Ground-state bootstrap of a Fermi–Pasta–Ulam–Tsingou chain with fixed ends

On the whole of ℝ³, with ħ = 1, H = ½(p_x² + p_y² + p_z²) + V and
  V = 0.1[x⁴ + (y − x)⁴ + (z − y)⁴ + z⁴] − x².
Bound the ground energy E₀ on both sides.

Bounds, including derived ones, are rounded outwards (lower ones down, upper ones up). Widths and growth factors come from the printed numbers.

Expanded, V = 0.2x⁴ − 0.4x³y + 0.6x²y² − 0.4xy³ + 0.2y⁴ − 0.4y³z + 0.6y²z² − 0.4yz³ + 0.2z⁴ − x². The ground state is invariant under (x, y, z) → (−x, −y, −z). The partial derivatives of V are
  V_x = 0.8x³ − 1.2x²y + 1.2xy² − 0.4y³ − 2x
  V_y = −0.4x³ + 1.2x²y − 1.2xy² + 0.8y³ − 1.2y²z + 1.2yz² − 0.4z³
  V_z = −0.4y³ + 1.2y²z − 1.2yz² + 0.8z³
Stationarity, ⟨[H, O]⟩ = 0, gives
  O = xp_x: ⟨p_x²⟩ = 0.8⟨x⁴⟩ − 1.2⟨x³y⟩ + 1.2⟨x²y²⟩ − 0.4⟨xy³⟩ − 2⟨x²⟩
  O = yp_y: ⟨p_y²⟩ = −0.4⟨x³y⟩ + 1.2⟨x²y²⟩ − 1.2⟨xy³⟩ + 0.8⟨y⁴⟩ − 1.2⟨y³z⟩ + 1.2⟨y²z²⟩ − 0.4⟨yz³⟩
  O = zp_z: ⟨p_z²⟩ = −0.4⟨y³z⟩ + 1.2⟨y²z²⟩ − 1.2⟨yz³⟩ + 0.8⟨z⁴⟩
  O = xp_y − yp_x: −0.4⟨x⁴⟩ + 0.4⟨x³y⟩ − 0.4⟨xy³⟩ − 1.2⟨xy²z⟩ + 1.2⟨xyz²⟩ − 0.4⟨xz³⟩ + 0.4⟨y⁴⟩ + 2⟨xy⟩ = 0
  O = xp_z − zp_x: −0.8⟨x³z⟩ + 1.2⟨x²yz⟩ − 0.4⟨xy³⟩ − 1.2⟨xyz²⟩ + 0.8⟨xz³⟩ + 0.4⟨y³z⟩ + 2⟨xz⟩ = 0
So E₀ = ⟨ε⟩, with ε = 0.6x⁴ − 1.2x³y + 1.8x²y² − 1.2xy³ + 0.6y⁴ − 1.2y³z + 1.8y²z² − 1.2yz³ + 0.6z⁴ − 2x².

Every state has ⟨O†O⟩ ≥ 0, and the ground state also has ⟨O†[H, O]⟩ ≥ 0, as O cannot lower its energy. For O = ∂_x + W, with a polynomial W, these are ⟨P⟩ ≥ 0 and ⟨N⟩ ≥ 0, where
  P = xV_x + W² − W_x, N = ½V_xx − 2WV_x + 0.5|∇W|², and likewise in the other variables.

From below:
  O = ∂_x + 0.4x − 0.4y − 0.1z: P₁ = 0.8x⁴ − 1.2x³y + 1.2x²y² − 0.4xy³ − 1.84x² − 0.32xy − 0.08xz + 0.16y² + 0.08yz + 0.01z² − 0.4
  O = ∂_y − 0.4x + 0.9y − 0.3z: P₂ = −0.4x³y + 1.2x²y² − 1.2xy³ + 0.8y⁴ − 1.2y³z + 1.2y²z² − 0.4yz³ + 0.16x² − 0.72xy + 0.24xz + 0.81y² − 0.54yz + 0.09z² − 0.9
  O = ∂_z − 0.1x − 0.3y + 0.9z: P₃ = −0.4y³z + 1.2y²z² − 1.2yz³ + 0.8z⁴ + 0.01x² + 0.06xy − 0.18xz + 0.09y² − 0.54yz + 0.81z² − 0.9
  ε − 0.5P₁ − 0.5P₂ − 0.5P₃ = 0.2x⁴ − 0.4x³y + 0.6x²y² − 0.4xy³ + 0.2y⁴ − 0.4y³z + 0.6y²z² − 0.4yz³ + 0.2z⁴ − 1.165x² + 0.49xy + 0.01xz − 0.53y² + 0.5yz − 0.455z² + 1.1
This equals −1.5 + vᵀGv, where the positive pivots of G's Gaussian elimination show that it is a sum of squares:
  v = (z², yz, y², xz, xy, x², 1), G = [0.2, −0.2, −0.002, 0, 0.13, −0.034, −0.2275; −0.2, 0.604, −0.2, −0.13, −0.06, 0.03, 0.25; −0.002, −0.2, 0.2, 0.06, −0.2, 0.11, −0.265; 0, −0.13, 0.06, 0.068, −0.03, 0, 0.005; 0.13, −0.06, −0.2, −0.03, 0.38, −0.2, 0.245; −0.034, 0.03, 0.11, 0, −0.2, 0.2, −0.5825; −0.2275, 0.25, −0.265, 0.005, 0.245, −0.5825, 2.6], pivots ≈ 0.20, 0.40, 0.099, 0.026, 0.0031, 0.073, 0.0098
Hence E₀ ≥ −1.5.

From above:
  O = ∂_x + 0.703x − 0.209y − 0.083z: N₄ = −1.1248x⁴ + 2.0216x³y + 0.1328x³z − 2.1888x²y² − 0.1992x²yz + 1.064xy³ + 0.1992xy²z − 0.1672y⁴ − 0.0664y³z + 4.012x² − 2.036xy − 0.332xz + 0.6y² − 0.7276105
  O = ∂_y − 0.209x + 1.75y − 0.038z: N₅ = −0.1672x⁴ + 1.9016x³y − 0.0304x³z − 4.7016x²y² + 0.0912x²yz + 4.5344xy³ − 0.5928xy²z + 0.5016xyz² − 0.1672xz³ − 2.8y⁴ + 4.2608y³z − 4.2912y²z² + 1.4912yz³ − 0.0304z⁴ + 0.6x² − 1.2xy + 1.2y² − 1.2yz + 0.6z² + 1.5538125
  O = ∂_z − 0.083x − 0.038y + 1.59z: N₆ = −0.0664xy³ + 0.1992xy²z − 0.1992xyz² + 0.1328xz³ − 0.0304y⁴ + 1.3632y³z − 3.9072y²z² + 3.8768yz³ − 2.544z⁴ + 0.6y² − 1.2yz + 1.2z² + 1.2682165
  −ε − 0.8N₄ − 0.4N₅ − 0.4N₆ = 0.36672x⁴ − 1.17792x³y − 0.09408x³z + 1.83168x²y² + 0.12288x²yz − 1.4384xy³ − 0.00192xy²z − 0.12096xyz² + 0.01376xz³ + 0.66592y⁴ − 0.99648y³z + 1.47936y²z² − 0.9472yz³ + 0.42976z⁴ − 1.4496x² + 2.1088xy + 0.2656xz − 1.2y² + 0.96yz − 0.72z² − 0.5467232
This equals −2.5 + vᵀGv:
  v = (z², yz, y², xz, xy, x², 1), G = [0.42976, −0.4736, 0.108, 0.00688, 0.046, −0.027, −0.36; −0.4736, 1.26336, −0.49824, −0.10648, −0.01, −0.005, 0.48; 0.108, −0.49824, 0.66592, 0.00904, −0.7192, 0.273, −0.6; 0.00688, −0.10648, 0.00904, 0.054, 0.06644, −0.04704, 0.1328; 0.046, −0.01, −0.7192, 0.06644, 1.28568, −0.58896, 1.0544; −0.027, −0.005, 0.273, −0.04704, −0.58896, 0.36672, −0.7248; −0.36, 0.48, −0.6, 0.1328, 1.0544, −0.7248, 1.9532768], pivots ≈ 0.43, 0.74, 0.44, 0.036, 0.15, 0.0046, 0.035
Hence E₀ ≤ 2.5.

Give weight 1 to x, y and z and weight 2 to each momentum. Both conditions, for all O up to a total weight, and stationarity, for products of two such O, form a semidefinite program in the moments. Its least and greatest ⟨H⟩ bound E₀, and its duals are checked exactly. The width between the bounds is relative to the zero-point energy, E₀ − min V ≈ 2.20.

constraints | free moments | lower | upper | width | seconds
⟨V⟩ with position moments only | 21 | −2.4108 | none | — | 0.02
weight 2, without ⟨O†[H, O]⟩ ≥ 0 | 18 | −1.35 | none | — | 0.03
weight 2 (13 operators) | 18 | −1.35 | 0.89 | 1.0 | 0.05
weight 3 (32 operators) | 52 | −0.302 | 0.42 | 0.33 | 0.3
weight 4 (71 operators) | 109 | −0.2176 | −0.10 | 0.053 | 3
weight 5 (140 operators) | 225 | −0.21020 | −0.2004 | 0.0045 | 40

Trial states give E₀ ≤ −0.08 (Hartree product) and E₀ ≤ −0.20955 (34 oscillator states a variable). The bootstrap's upper bound passes the first at weight 4.

With constraints left out at weight 4, each bound's distance from the opposite end of the best interval, [−0.21020, −0.20955], grows by the factor in brackets:

restriction | lower | upper
no product of two momenta | −0.238 (×3.5) | 0.02 (×2.1)
no O above weight 2 mixes variables | −0.47 (×32) | 0.44 (×5.9)
⟨O†[H, O]⟩ ≥ 0 only to weight 3, stationarity kept | −0.302 (×11) | 0.42 (×5.7)
⟨O†O⟩ only to weight 3 | −0.277 (×8.4) | 0.04 (×2.3)
no O of weight 4 acts on z | −0.226 (×2.0) | 0.03 (×2.2)

The same constraints bound other means. The further columns are uncertified.

mean of | certified at weight 4 | a loose optimum at weight 2, without ⟨O†[H, O]⟩ ≥ 0 | Hartree product state
x² | [3.20, 3.81] | 4.364 | 3.81
y² | [1.73, 2.08] | 2.25 | 2.02
z² | [0.808, 0.899] | 1.06 | 0.93
xy | [2.00, 2.48] | 2.65 | 2.44
yz | [0.83, 1.02] | 1.07 | 1.00
xz | [1.07, 1.35] | 1.37 | 1.44
x⁴ | [15.2, 18.6] | 19.05 | 18.32
p_x² | [0.66, 0.91] | 0.21 | 0.93

The loose optimum has ⟨x⁴⟩/⟨x²⟩² = 1.00, as if |x| took a single value, while the true ratio is in [1.04, 1.82]. The covariance of x and y is in [2.00, 2.48], so they are correlated. The variance of y is at least 1.73, so the dipole sum rule makes its polarizability at least 4 × 1.73² ≥ 11.971.